Ranking 4 shapes of H₆⁵⁺

Shape I: Sites 1–6 are fixed at (0,1,2), (1,0,1), (2,1,0), (3,2,1), (4,1,2) and (4,3,0), in units of 2.8/√3.
Shape II: Sites 1–6 are fixed at (0,1,2), (1,2,1), (2,1,0), (3,0,1), (4,1,2) and (5,2,1), in units of 2.8/√3.
Shape III: Sites 1–6 are fixed at (0,2,1), (1,1,0), (1,3,2), (2,0,1), (3,1,2) and (4,2,1), in units of 2.8/√3.
Shape IV: Sites 1–6 are fixed at (0,1,3), (1,0,2), (2,1,1), (3,2,2), (4,3,1) and (5,2,0), in units of 2.8/√3.
Each site holds a proton. An electron in ℝ³ has H = −½Δ − Σ Zᵢ/rᵢ in atomic units, Zᵢ being the 6 charges and rᵢ its distances to them. How do I, II, III and IV rank by the ground energy E, and by E + U with the nuclear repulsion U?

Bounds are rounded outwards (lower ones down, upper ones up). Differences and the percentage come from the printed bounds.

First, each one's point group, its repulsion, and the upper bound from an atomic orbital exp(−Zᵢrᵢ) on the best site:
I (C₁): U = 5/2.8 + 5/√(62.72/3) + 2/√(86.24/3) + 1/√(125.44/3) + 1/√(148.96/3) + 1/√62.72 is in [3.675090, 3.675091]. Site 4 feels the potential 3/2.8 + 1/4.57 + 1/5.36 ≈ 1.48, and gives E ≤ −1.96.
II (C₂): U = 5/2.8 + 4/√(62.72/3) + 3/√(86.24/3) + 2/√(125.44/3) + 1/8.4 is in [3.648409, 3.648410]. Site 3 feels the potential 2/2.8 + 2/4.57 + 1/5.36 ≈ 1.34, and gives E ≤ −1.82.
III (C₁): U = 5/2.8 + 5/√(62.72/3) + 4/√(86.24/3) + 1/√(125.44/3) is in [3.779930, 3.779931]. Site 2 feels the potential 2/2.8 + 2/4.57 + 1/5.36 ≈ 1.34, and gives E ≤ −1.82.
IV (Ci): U = 5/2.8 + 4/√(62.72/3) + 2/√(86.24/3) + 1/√(148.96/3) + 2/√62.72 + 1/√(274.4/3) is in [3.532568, 3.532569]. Site 3 is as in II.

By Lieb's monotonicity theorem, E can't fall if none of the 15 distances shrinks.
E(II) ≤ E(IV): going from one to the other stretches R₁₅ from 6.47 to 7.92, R₁₆ from 8.4 to 9.56, R₂₅ from 5.36 to 7.05 and R₂₆ from 6.47 to 7.92.
E(III) ≤ E(II): sending III's sites 1–6 to II's 2, 3, 1, 4, 5, 6 stretches R₃₅ from 4.57 to 6.47 and R₃₆ from 5.36 to 8.4.

Write E = −k²/2. Relative to −½Δ + k²/2, each k/rᵢ has the eigenvalue 1/n on the nth shell of Sturmians (hydrogen orbitals with exponent k) about its site. Raising these to 1/(N+1) past shell N can only strengthen the attraction, and dropping them only weaken it, so finite matrices enclose E (Birman–Schwinger). The table has these enclosures, and how many of the 6 pairs they order.
N | I | II | III | IV | by E | by E+U | time
2 | [−3.58, −1.09] | [−3.58, −1.07] | [−3.58, −1.08] | [−3.58, −1.05] | 0 | 0 | 0.1 s
4 | [−2.26, −1.65] | [−2.24, −1.60] | [−2.24, −1.67] | [−2.23, −1.53] | 0 | 0 | 0.2 s
6 | [−2.09, −1.94] | [−2.04, −1.88] | [−2.06, −1.93] | [−2.02, −1.82] | 0 | 1 | 0.9 s
8 | [−2.057, −2.012] | [−2.007, −1.960] | [−2.032, −1.991] | [−1.975, −1.918] | 3 | 5 | 4.1 s

N = 8 leaves open I/III in E, and I/II in E + U. The ground state is invariant under its point group, and the same shells give a floor ρ under the second invariant level. So an invariant Gaussian trial function with variance σ² has Temple's E ≥ ⟨H⟩ − σ²/(ρ − ⟨H⟩).
I: 678 functions (42 s) give E ≤ ⟨H⟩ ≤ −2.040412 and σ² ≤ 2.84×10⁻⁵; with ρ = −1.88, E(I) ≥ −2.040412 − 2.84×10⁻⁵/0.160412 ≥ −2.04059.
II: 339 functions (23 s) give E ≤ ⟨H⟩ ≤ −1.9891564 and σ² ≤ 2.39×10⁻⁵; with ρ = −1.75, E(II) ≥ −1.9891564 − 2.39×10⁻⁵/0.2391564 ≥ −1.989257.
III: 678 functions (44 s) give E ≤ ⟨H⟩ ≤ −2.015641 and σ² ≤ 3.88×10⁻⁵; with ρ = −1.9, E(III) ≥ −2.015641 − 3.88×10⁻⁵/0.115641 ≥ −2.01598.

With the best bounds above, the differences in E are III − I in [0.02443, 0.02495], II − III in [0.02638, 0.02683] and IV − II in [0.014, 0.072]. So I < III < II < IV. The widest enclosure is 87% of the least difference between I and IV, 0.065412. Despite a smaller U, I binds the electron better than III. The differences in E + U are I − IV in [0.019, 0.078], II − I in [0.02447, 0.02476] and III − II in [0.10469, 0.10514]. So IV < I < II < III. I beats II although its nuclei repel more.